Temple's bound for an excited level of an electron and 7 charges in a centred stretched octahedron

Centre 1 (charge 1) is at (0,0,0); centres 2–5 (charge −0.1) are at height z = 0, 4 from the z axis, at azimuths 0°, 90°, 180° and 270°; centre 6 (charge −0.1) is at (0,0,5); centre 7 (charge −0.1) is at (0,0,−5). They are held fixed. An electron in ℝ³, at distances r₁, …, r₇ from them, has H = −½Δ − 1/r₁ + 0.1/r₂ + … + 0.1/r₇ in atomic units. We enclose the lowest level E that transforms like z under D₄h, about the centroid, from a trial function's mean ⟨H⟩ and variance σ².

Bounds are rounded outwards (lower ones down, upper ones up), and gaps come from the printed numbers. Each basis's ⟨H⟩ and Eckart's numerator are rounded up, and ρ and Eckart's denominator down.

The point group D₄h makes the sites within {2–5} and {6,7} equivalent. The distances, which the sums use unrounded, are
site | to 1 | to 2 | to 3 | to 4 | to 5 | to 6 | to 7 | others' charge/distance, summed
1 | 0 | 4 | 4 | 4 | 4 | 5 | 5 | −0.140
2 | 4 | 0 | 5.66 | 8 | 5.66 | 6.40 | 6.40 | 0.171
6 | 5 | 6.40 | 6.40 | 6.40 | 6.40 | 0 | 10 | 0.128

All trial functions below have E's symmetry. If ρ is at most the next level of that symmetry, then ⟨(H−E)(H−ρ)⟩ ≥ 0, so E ≥ ⟨H⟩ − σ²/(ρ − ⟨H⟩) once ⟨H⟩ < ρ. Birman–Schwinger with N Sturmian shells on each of the 7 sites and a bounded tail certifies these floors under the first three such levels:
N | lowest | second | third | time
2 | −0.0728 | −0.0556 | −0.0556 | 7 ms
4 | −0.0351 | −0.0201 | −0.0201 | 40 ms
6 | −0.0273 | −0.0138 | −0.0103 | 40 ms
8 | −0.0252 | −0.0118 | −0.00720 | 70 ms
12 | −0.0239 | −0.0106 | −0.00604 | 0.2 s
15 | −0.02361 | −0.01033 | −0.005785 | 1.2 s
So take ρ = −0.0104.

As a first trial function u, add up
10e^(−0.01rᵢ²) + 4e^(−0.05rᵢ²) − 2e^(−0.3rᵢ²) for i = 6, and its negative for i = 7.
With T = −½Δ and V = T − H, normalized u has ⟨T⟩ = 0.02631, ⟨V⟩ = 0.04458, ‖Tu‖² = 0.001217, 2⟨Tu,Vu⟩ = 0.003280 and ⟨V²⟩ = 0.002935. So ⟨H⟩ is in [−0.01828, −0.01827] and σ² = ‖Hu‖² − ⟨H⟩² ≈ 0.001217 − 0.003280 + 0.002935 − 0.000334, from unrounded integrals, is at most 0.000538, which gives E ≥ −0.01828 − 0.000538/0.00787 ≥ −0.0867.

Now give each site Gaussians with exponents 0.001×2.5ʲ, j = 0–32 for s, 0–16 for p, 0–7 for d and 2–5 for f, and keep their combinations of that symmetry; the interval integrals take 10 s. Temple uses the Ritz vector, and Lehmann's bound is Temple's maximized over the basis, which grows in j or in angular momentum, whichever gives the smaller σ². The split is the percentage of σ² within 0.4 of a site, from 0.4 to 4, and beyond 4 (uncertified).
basis | size | ⟨H⟩ | σ² ≤ | split | Temple | Lehmann | its gap/(−E)
s, j≤4 | 5 | −0.01945 | 0.000415 | 8/87/5 | −0.0654 | −0.0248 | 23%
s, j≤7 | 8 | −0.01956 | 0.000373 | 4/87/9 | −0.0603 | −0.0247 | 22%
sp, j≤7 | 32 | −0.02328 | 0.000115 | 53/47/<1 | −0.0323 | −0.0245 | 5.2%
sp, j≤11 | 48 | −0.023299 | 4.55×10⁻⁶ | 92/7/1 | −0.02366 | −0.02358 | 1.2%
sp, j≤16 | 68 | −0.0232992 | 7.26×10⁻⁷ | 52/42/6 | −0.023356 | −0.023351 | 0.22%
sp, j≤21 | 73 | −0.0232992 | 3.97×10⁻⁷ | 11/78/11 | −0.023330 | −0.023327 | 0.12%
spd, j≤21 | 89 | −0.02329940 | 1.43×10⁻⁷ | 32/42/26 | −0.0233105 | −0.0233085 | 0.039%
spd, j≤26 | 94 | −0.02329940 | 1.09×10⁻⁷ | 9/56/35 | −0.0233079 | −0.0233060 | 0.028%
spdf, j≤26 | 110 | −0.02329945 | 8.01×10⁻⁸ | 11/77/12 | −0.0233057 | −0.0233048 | 0.023%
spdf, j≤32 | 116 | −0.02329945 | 7.67×10⁻⁸ | 6/81/13 | −0.0233054 | −0.0233045 | 0.022%
In the last row Temple's bound is 7.67×10⁻⁸/0.0129 ≈ 5.9×10⁻⁶ under ⟨H⟩, and beats the Sturmian floor −0.02361.

Raising the top exponent from 0.61 to 24 divides σ² by 25 and lifts Temple's bound by 0.0086, while the unrounded ⟨H⟩ moves by 1×10⁻⁵. In the row s, j≤4, Lehmann's vector cuts Temple's error, measured from −0.02329945, 28-fold although only 27% of it is the wanted state; 73% is the last row's second Ritz state, at −0.0100.

Leaving out some of the 116 functions moves the two unrounded bounds as follows:
left out | ⟨H⟩ rises by | Lehmann falls by
j>11 | <10⁻⁸ | 0.00026
exponents up to 0.0025 | 4.5×10⁻⁶ | 1.7×10⁻⁶
p | 0.00056 | 0.0012
d | 1.6×10⁻⁷ | 1.6×10⁻⁵
f | 5.5×10⁻⁸ | 1.2×10⁻⁶
those on {1} | 0.00038 | 0.0012
those on {2–5} | 3.2×10⁻⁶ | 0.00023
those on {6,7} | 2.9×10⁻⁵ | 0.0013

The second level's floor from N = 2, −0.0556, is under E itself and can't serve as ρ. With ρ = −0.0201 from N = 4, Temple's last gap would be 2.4×10⁻⁵ in place of 5.9×10⁻⁶. Lehmann's method with two levels under ρ = −0.00579 gives E ≥ −0.0233032. Its floor for the second level of this symmetry, with the second Ritz value, puts that level in [−0.0100286, −0.0100207], which is [0.013270, 0.013283] above E. By Eckart's inequality, at most (⟨H⟩ − E)/(ρ − E) ≤ 3.8×10⁻⁶/0.0129 ≤ 0.00030 of the last Ritz vector's squared norm lies outside the true state. Altogether −0.0233032 ≤ E ≤ −0.02329945.